The transverse-field Ising model on a gyroelongated triangular pyramid, at Γ = 0.5

With Pauli matrices on 7 sites, H = C − Γ Σ Xᵢ and C = Σ J ZᵢZⱼ over 15 bonds:
J = 1 on 1–2, 1–3, 1–4, 1–5, 1–7, 2–3, 2–5, 2–6, 2–7, 3–4, 3–6, 3–7, 4–5, 4–6, 5–6
Bound the lowest energy E₀.

Bounds are rounded outwards (lower ones down, upper ones up), and the values g(b) are rounded down before they are summed. Errors come from the printed bounds.

C is least, −5, in 18 configurations, such as {2,3,4,5} down, which frustrates 1–7, 2–3, 2–5, 3–4, 4–5. So −5 − 7×0.5 = −8.5 ≤ E₀ ≤ −5. Give each site half of its bonds' energy, of size at most ½Σ|J|. Xᵢ anticommutes with that, so E₀ ≥ −√(0.5² + 1.5²) − 3×√(0.5² + 2²) − 3×√(0.5² + 2.5²) ≥ −15.415. That ignores frustration. Sharing out only 0.1C, and bounding the rest by C's minimum, E₀ ≥ −0.9×5 − √(0.5² + 0.15²) − 3×√(0.5² + 0.2²) − 3×√(0.5² + 0.25²) ≥ −8.315.

No off-diagonal element is positive, so E₀ ≥ min Hψ/ψ over configurations, for any ψ > 0 (Barta). Take ψ = r^(C/2) with r = 0.66. If flipping site i raises C by 2bᵢ, then Hψ/ψ = Σ g(bᵢ) with g(b) = −b/2 − 0.5×0.66ᵇ, which is at least −2.563 at b = 5, −2.095 at 4, −1.644 at 3, −1.218 at 2, −0.83 at 1, −0.5 at 0, −0.258 at −1, −0.148 at −2, −0.24 at −3, −0.636 at −4, −1.493 at −5. The worst configuration at each value of C:
C | configurations | down spins of the worst | Hψ/ψ
−5 | 18 | {2,3,4,5} | g(4) + g(3) + 3g(1) + 2g(0) ≥ −7.229
−3 | 26 | {2,4} | g(5) + g(4) + 2g(0) + 3g(−1) ≥ −6.432
−1 | 24 | {1,2} | 2g(3) + g(1) + g(0) + g(−1) + 2g(−2) ≥ −5.172
1 | 30 | {1…5} | g(4) + g(3) + 2g(−1) + 2g(−2) + g(−3) ≥ −4.791
3 | 14 | {1,2,4,5,6} | g(3) + g(1) + 2g(−1) + 2g(−2) + g(−4) ≥ −3.922
5 | 6 | {1} | g(5) + g(−1) + 2g(−2) + 2g(−3) + g(−4) ≥ −4.233
7 | 6 | {4} | g(4) + 2g(−2) + 3g(−3) + g(−5) ≥ −4.604
9 | 2 | {1…6} | g(3) + 3g(−3) + 3g(−4) ≥ −4.272
15 | 2 | {} | g(−3) + 3g(−4) + 3g(−5) ≥ −6.627
So Barta's bound is E₀ ≥ −7.229.

The eigenvector certifies −6.57812 ≤ E₀ ≤ −6.57811. It has mean X ≈ 0.64, and weight ≈ 0.75 on the 18 minima of C. Optimized Barta and Rayleigh bounds, with sizes counted after symmetry, and errors from that upper end relative to the 1.57811 that it gains below −5:
  log ψ ∝ C (1 parameter): −7.218 (41%) and −6.505 (4.6%)
  a weight per bond (4 parameters): −7.124 (35%) and −6.510 (4.3%)
  + ZᵢZⱼ at distance 2 (6 parameters): −6.836 (16%) and −6.562 (1.0%)
  + any function of each bᵢ (12 parameters): −6.607 (1.8%) and −6.5769 (0.077%)
Minimizing ⟨H⟩ subject only to ⟨O†O⟩ ≥ 0 needs no enumeration. It gives −7.369 (50%; 21 moments) with O spanned by 1 and single Paulis, −7.010 (27%; 46 moments) with bond ZZ too and −6.5848 (0.42%; 222 moments, 0.3 s) with all bond strings.

The two simple lower bounds at other fields, each retuned, with wC shared out among the sites and the rest bounded by C's minimum:
Γ | w | anticommutation ≥ | r | Barta ≥ | E₀ ≤
0.25 | 0.05 | −6.66 | 0.57 | −6.01 | −5.59
1 | 0.15 | −11.62 | 0.747 | −9.97 | −9.15
3 | 0.5 | −24.83 | 0.874 | −22.62 | −21.96
10 | 1 | −71.63 | 0.9542 | −70.65 | −70.34